Three spin-½ fermions on a ring with a sideways force

Three spin-½ fermions (ħ = m = 1) move in the continuum on a ring of circumference 6, with −3 ≤ x ≤ 3, in the potential v(x) = −0.2 cos(πx/3). They have the Gaussian repulsion w(r) = 0.5 exp(−r²) along the chord r = (6/π)|sin(πΔx/6)|. E is the lowest doublet without flux. What does a flux Φ of half a quantum do?

Bounds, including those on w and one-particle levels, are rounded outwards (lower ones down, upper ones up). Tabulated gaps come from the printed numbers.

The lowest one-particle levels are:
Φ | orbital | free wavenumber | energy to first order in v | certified at least
0 | 1 | 0 | 0 + 0 | −0.035
0 | 2, 3 | ±(1/3)π | 0.548 + 0 ± 0 | 0.542, 0.576
0 | 4, 5 | ±(2/3)π | 2.193 + 0 ± 0 | 2.195, 2.195
½ | 1, 2 | ±(1/6)π | 0.137 + 0 ± 0.100 | 0.028, 0.227
½ | 3, 4 | ±(1/2)π | 1.234 + 0 ± 0 | 1.237, 1.239
Dropping w gives E ≥ −2 × 0.035 + 0.542 = 0.472, and w ≥ w(6/π) ≥ 0.013 for each of three pairs raises that to 0.511.

A preliminary trial state gives E ≤ 0.86. Bazley's inequality w ≥ P[P(w + c)⁻¹P]⁻¹P − c holds for any projection P and shift c > 0. If P keeps the orbital products with energy under the cutoff 0.86 + 3c, all others stay at or above 0.86, and a finite matrix gives the bound. Projected singly, the pairs in the orbitals (1,1,2), even or odd under exchange, would trade means for harmonic means:
pair | number | ⟨w⟩ | 1/⟨1/(w + 0.05)⟩ − 0.05
(1,1) even | 1 | 0.187 | 0.083
(1,2) odd | 1.5 | 0.166 − 0.105 ≈ 0.061 | 0.036
(1,2) even | 0.5 | 0.166 + 0.105 ≈ 0.271 | 0.164
First order is about 0.472 + 0.187 + 1.5 × 0.061 + 0.5 × 0.271 ≈ 0.886. The cutoff 1.01 keeps two doublets and gives 0.691. The best trial state's main configurations in the first eight orbitals have these uncertified weights.
orbitals | energy | in that matrix's lowest state | in the best trial state
(1,1,2) | −2 × 0.035 + 0.542 = 0.472 | 1.0000 | 0.9776
(1,2,3) | −0.035 + 0.542 + 0.576 = 1.083 | left out | 0.0133
(2,3,3) | 0.542 + 2 × 0.576 = 1.694 | left out | 0.0052
(1,2,5) | −0.035 + 0.542 + 2.195 = 2.702 | left out | 0.0015
(1,3,4) | −0.035 + 0.576 + 2.195 = 2.736 | left out | 0.0013
(1,1,4) | −2 × 0.035 + 2.195 = 2.125 | left out | 0.0007
all others | – | under 0.0005 | 0.0004

Rayleigh–Ritz gives upper bounds, and gaps are relative to w's effect, 0.388.
c | cutoff | states | lower | upper | gap | time
0.05 | 1.01 | 2 | 0.69 | 0.89 | 52% | 20 ms
0.5 | 2.36 | 10 | 0.835 | 0.868 | 8.5% | 20 ms
1.5 | 5.36 | 40 | 0.8584 | 0.8603 | 0.49% | 30 ms
3 | 9.86 | 106 | 0.85975 | 0.85988 | 0.034% | 30 ms
7 | 21.86 | 338 | 0.8598388 | 0.8598403 | 0.00039% | 80 ms
At the fixed cutoff 9.86, c = 0.15 gives 0.858592, c = 1.5 gives 0.859638, c = 3 gives 0.859750 and c = 3.3 gives only the omitted states' 9.86 − 3 × 3.3 = −0.04. Altogether 0.8598388 ≤ E ≤ 0.8598403. Even without w, the enclosures of the orbital energies would leave a gap of 5.0×10⁻⁷.

The same method encloses the other states.
state | bound without w | main orbitals and weight | lower | upper | minus E
lowest quartet at Φ = 0 | 1.083 | (1,2,3), over 99% | 1.3105631 | 1.3105655 | [0.4507228, 0.4507267]
lowest doublet at Φ = ½ | 0.283 | (1,1,2), 99% | 0.6690061 | 0.6690096 | [−0.1908342, −0.1908292]
lowest quartet at Φ = ½ | 1.492 | (1,2,3), over 99% | 1.7199599 | 1.7199622 | [0.8601196, 0.8601234]
The flux lowers the ground state by between 0.1908292 and 0.1908342. The ground state is a doublet at both fluxes.

Other repulsions give:
w | ground state at Φ = 0 | at Φ = ½ | shift
0.05 exp(−r²) | doublet [0.51409, 0.51410] | doublet [0.32497, 0.32499] | [−0.18913, −0.18910]
0.125 exp(−r²) | doublet [0.57455, 0.57456] | doublet [0.38466, 0.38467] | [−0.18990, −0.18988]
0.25 exp(−r²) | doublet [0.67266, 0.67267] | doublet [0.48196, 0.48197] | [−0.19071, −0.19069]
0.75 exp(−r²) | doublet [1.03636, 1.03637] | doublet [0.84682, 0.84683] | [−0.18955, −0.18953]